Rotational levels of ⁹Be³⁵Cl⁺ up to J = 80

For the ¹Σ⁺ state of ⁹Be³⁵Cl⁺, let ρ = r/(1.738 Å) > 0 be the scaled bond length and z = 1 − 1/ρ. At rotational quantum number J, in cm⁻¹,

H_J = 0.7788(−d²/dρ² + J(J + 1)/ρ²) + V, V = 315300z² − 209000z³ − 387000z⁴ − 266000z⁵ + 5800000z⁶.

The constant B = 0.7788 belongs to the reduced mass 7.1655 u. V was fitted to CCSD(T)/def2-TZVPP energies from 1.49 to 2.12 Å (rms error 5 cm⁻¹ about its unrounded minimum) and made to keep a single well outside that range; the rounded numbers define H_J.

Bound the lowest eigenvalue E(J) for J ≤ 80, and the rotational constant B₀ = 0.7788⟨1/ρ²⟩ of the J = 0 state. All claims are about this model, not about experiment.

Bounds, including the coefficients of linear ones, the range of B₀'s percentage change and any figure marked "at least", are rounded outwards (lower ones down, upper ones up). Gaps and percentages come from the printed numbers.

By Sturm's theorem V ≥ 256700(z − 0.0003)² − 0.13 for all z < 1. The right side is Kratzer's potential, 256700/ρ² − 513246/ρ + 256545.9. Its 1/ρ² term joins the centrifugal one, leaving a Coulomb problem at any J. With g = 256700/0.7788 = 329609.656 and n = ½ + √(g + (J + ½)²),

E(J) ≥ 256700·0.9997²·(1 − g/n²) − 0.13.

At J = 0, n = 574.616631 and E ≥ 446.3; at J = 80, n = 580.232616 and E ≥ 5379.8. The curve 256000z², also under V and with its own g = 328710.837, gives a lower bound β on the next level when n is raised by 1.

Trial functions ρ^p exp(−bρ) have rational moments. For J = 0 take p = 634.5 and b = 633, so that (1269 − k)⟨zᵏ⁺¹⟩ = (3 − 2k)⟨zᵏ⟩ + k⟨zᵏ⁻¹⟩ and ⟨z⟩ = 0.00236, ⟨z²⟩ = 0.000790508, ⟨z³⟩ = 3.11×10⁻⁶, ⟨z⁴⟩ = 1.87×10⁻⁶, ⟨z⁵⟩ = 2.45×10⁻⁹ and ⟨z⁶⟩ = 7.37×10⁻⁹. The kinetic energy is 0.7788·633²/1268 = 246.101 and ⟨V⟩ = 249.247 − 0.650 − 0.722 − 0.001 + 0.043. The sum ε, rounded up below, is an upper bound, and with the variance σ² Temple's lower bound is ε − σ²/(β − ε).

J | Kratzer's bound | p | b | ε | σ² | β | Temple's bound
0 | 446.3 | 634.5 | 633 | 494.02 | 131 | 1334.4 | 493.86
20 | 771.9 | 634.16 | 632 | 819.49 | 132 | 1658.6 | 819.33
40 | 1713.1 | 634.1 | 630 | 1761.06 | 133 | 2595.4 | 1760.89
60 | 3256.4 | 632.2 | 625 | 3307.47 | 139 | 4131.5 | 3307.29
80 | 5379.8 | 629.6 | 618 | 5440.24 | 145 | 6245 | 5440.05

At J = 80 the gap between the bounds, relative to the rotational energy 4946, is 1.2% with Kratzer's curve (200 ms) and 0.0038% with Temple's (80 ms, given β). Mixing in the powers ρ^(p−2) to ρ^(p+2) gives [5440.186807, 5440.186840], or 6.7×10⁻⁷% (4 ms, given β, p and b), and with ρ^(p−4) to ρ^(p+4) the gap is 2.0×10⁻⁸% (5 ms). Those nine functions give 493.974934 ≤ E(0) ≤ 493.974935, 819.444540 ≤ E(20) ≤ 819.444541, 1761.004624 ≤ E(40) ≤ 1761.004625, 3307.417624 ≤ E(60) ≤ 3307.417625 and 5440.186834 ≤ E(80) ≤ 5440.186835.

H_J is linear in λ = J(J + 1), so E is a minimum of linear functions and concave in λ. It lies above the chord from λ = 0 to 6480, and below the line given by the J = 0 trial function, whose ⟨1/ρ²⟩ is 1266²/(1269·1268). For all 81 values of J at once,

493.974 + 0.763304λ ≤ E(J) ≤ 494.02 + 0.775734λ.

At J = 40 (λ = 1640) this reads 1745.79256 ≤ E ≤ 1766.22376. The chord loses 15 there, against 48 for Kratzer's curve.

B₀ is the slope at λ = 0, so it lies between the slopes of the chords on either side. The operator is just as well defined for the unphysical λ = ±¼. Thirteen functions give E ≥ 493.78099964 at λ = −¼, E ≤ 493.97493407 at 0 and E ≥ 494.16886824 at ¼, so 0.7757366 ≤ B₀ ≤ 0.7757378. Zero-point motion thus changes the rotational constant of ⁹Be³⁵Cl⁺ by −0.3934% to −0.3931%. Dunham's first-order estimate, with ω = 2√(0.7788·315300) and a₁ = −209000/315300 − 2, is B + 3B²(1 + a₁)/ω = 0.77574702, too high by at least 9.2×10⁻⁶.

Concavity also makes the rigid rotor E(0) + B₀λ an upper bound. Its certified excess, beside the usual centrifugal estimate (0.7788²/315300)λ², is:

J | excess | estimate
20 | [0.33976, 0.34028] | 0.339333
40 | [5.1783, 5.1804] | 5.17387
60 | [25.7532, 25.7577] | 25.7686
80 | [80.5612, 80.5691] | 80.775

At J = 80 the estimate is too high by at least 0.20.

Gaps and ratios use the printed bounds unless stated. Intermediate decimals and uncertified values are each rounded from full precision.